Proving the ground-state spin of a Möbius ladder with 4 rungs as the repulsion varies

The eight sites have one orbital each, and the 12 bonds are 1–2–…–8, 1–5, 1–8, 2–6, 3–7 and 4–8. The Hamiltonian is H = −t Σ hᵢⱼ + U Σ nᵢ↑nᵢ↓, where hᵢⱼ = Σσ (c†ᵢσ cⱼσ + h.c.) hops along a bond. Here t = 1, so energies are in units of t.

E(S) is the finite model's lowest energy with seven electrons and total spin S. Which spin is lowest at each point of 8 ≤ U ≤ 24?

Lower bounds are rounded down, intervals where the spin is proved are rounded inwards, and those that contain a crossing outwards. Percentages come from the printed intervals.

The one-electron levels are −3, −1 (twice), −0.414 (twice), 1 and 2.414 (twice), so seven free electrons leave an open shell, with one in the two orbitals at −0.414. Values on a grid prove nothing in between, but each E is a minimum of functions linear in U, and so is concave. It therefore lies above the chord through any two lower bounds, between their points, and below the straight line ⟨H(U)⟩ of any one trial state, whose slope is that state's number of doubly occupied sites. The lower bounds below come from verified Cholesky factorizations (the numbers of multiplets are 2352 for S = 1/2 and 1344 for S = 3/2; 20 s in all), and the lines from the lowest state at each point, rounded upwards.

U | E(1/2) ≥ | line above E(1/2) | E(3/2) ≥ | line above E(3/2) | other spins ≥
8 | −4.7814 | −6.7418 + 0.2451U | −4.6398 | −6.2947 + 0.2069U | −4.2981
10 | −4.3753 | −6.0515 + 0.1677U | −4.2933 | −5.7392 + 0.1446U | −3.9985
12 | −4.0914 | −5.5306 + 0.12U | −4.0463 | −5.3101 + 0.1054U | −3.7904
14 | −3.8845 | −5.1302 + 0.089U | −3.8632 | −4.9752 + 0.0795U | −3.6394
16 | −3.7289 | −4.8156 + 0.068U | −3.7231 | −4.7098 + 0.0617U | −3.5253
20 | −3.5141 | −4.3575 + 0.0422U | −3.5247 | −4.3209 + 0.0399U | −3.3652
21.8 | −3.4451 | −4.2032 + 0.0348U | −3.4590 | −4.1889 + 0.0335U | −3.3123
24 | −3.3765 | −4.0459 + 0.0279U | −3.3921 | −4.0533 + 0.0276U | −3.2586

The lines above E(3/2) from U = 21.8 and 24 meet at U ≈ 22.983, at a height of −3.4190. The nearest rival chord, under E(1/2), is at −3.4082 there and clears both ends too, so S = 3/2 on that whole interval. Between U = 16 and 20, the chord under E(3/2) minus the line −4.8156 + 0.068U above E(1/2) goes from 0.0045 to −0.0691, which gives S = 1/2 from 16 up to 16.24. Between U = 20 and 16, the chord under E(1/2) minus the line −4.3209 + 0.0399U above E(3/2) goes from 0.0088 to −0.0464, which gives S = 3/2 from 20 down to 19.37. The points were chosen one at a time, each near the middle of a stretch that was still open, skipping any where the two lowest E(S) nearly tie numerically at both ends. Using every interval's chords and the lines from its two ends, they decide this much:

point added | proved | share of the range left open
8 and 24 | S = 1/2 on (8, 8.84); S = 3/2 on (23.77, 24) | 93%
16 | S = 1/2 on (8, 9.08) and (15.91, 16.16); S = 3/2 on (23.13, 24) | 86%
20 | S = 1/2 on (8, 9.08) and (15.91, 16.24); S = 3/2 on (19.37, 21.6) and (21.89, 24) | 64%
12 | S = 1/2 on (8, 9.45), (10.44, 13.13) and (15.65, 16.24); S = 3/2 on (19.37, 21.6) and (21.89, 24) | 43%
14 | S = 1/2 on (8, 9.45) and (10.44, 16.24); S = 3/2 on (19.37, 21.6) and (21.89, 24) | 28%
10 | S = 1/2 on (8, 16.24); S = 3/2 on (19.37, 21.6) and (21.89, 24) | 21%
21.8 | S = 1/2 on (8, 16.24); S = 3/2 on (19.37, 24) | 20%

The doublet and the quartet cross somewhere in 16.24 ≤ U ≤ 19.37. At U = 16 their lines' slopes are 0.068 and 0.0617, so raising U favours the quartet.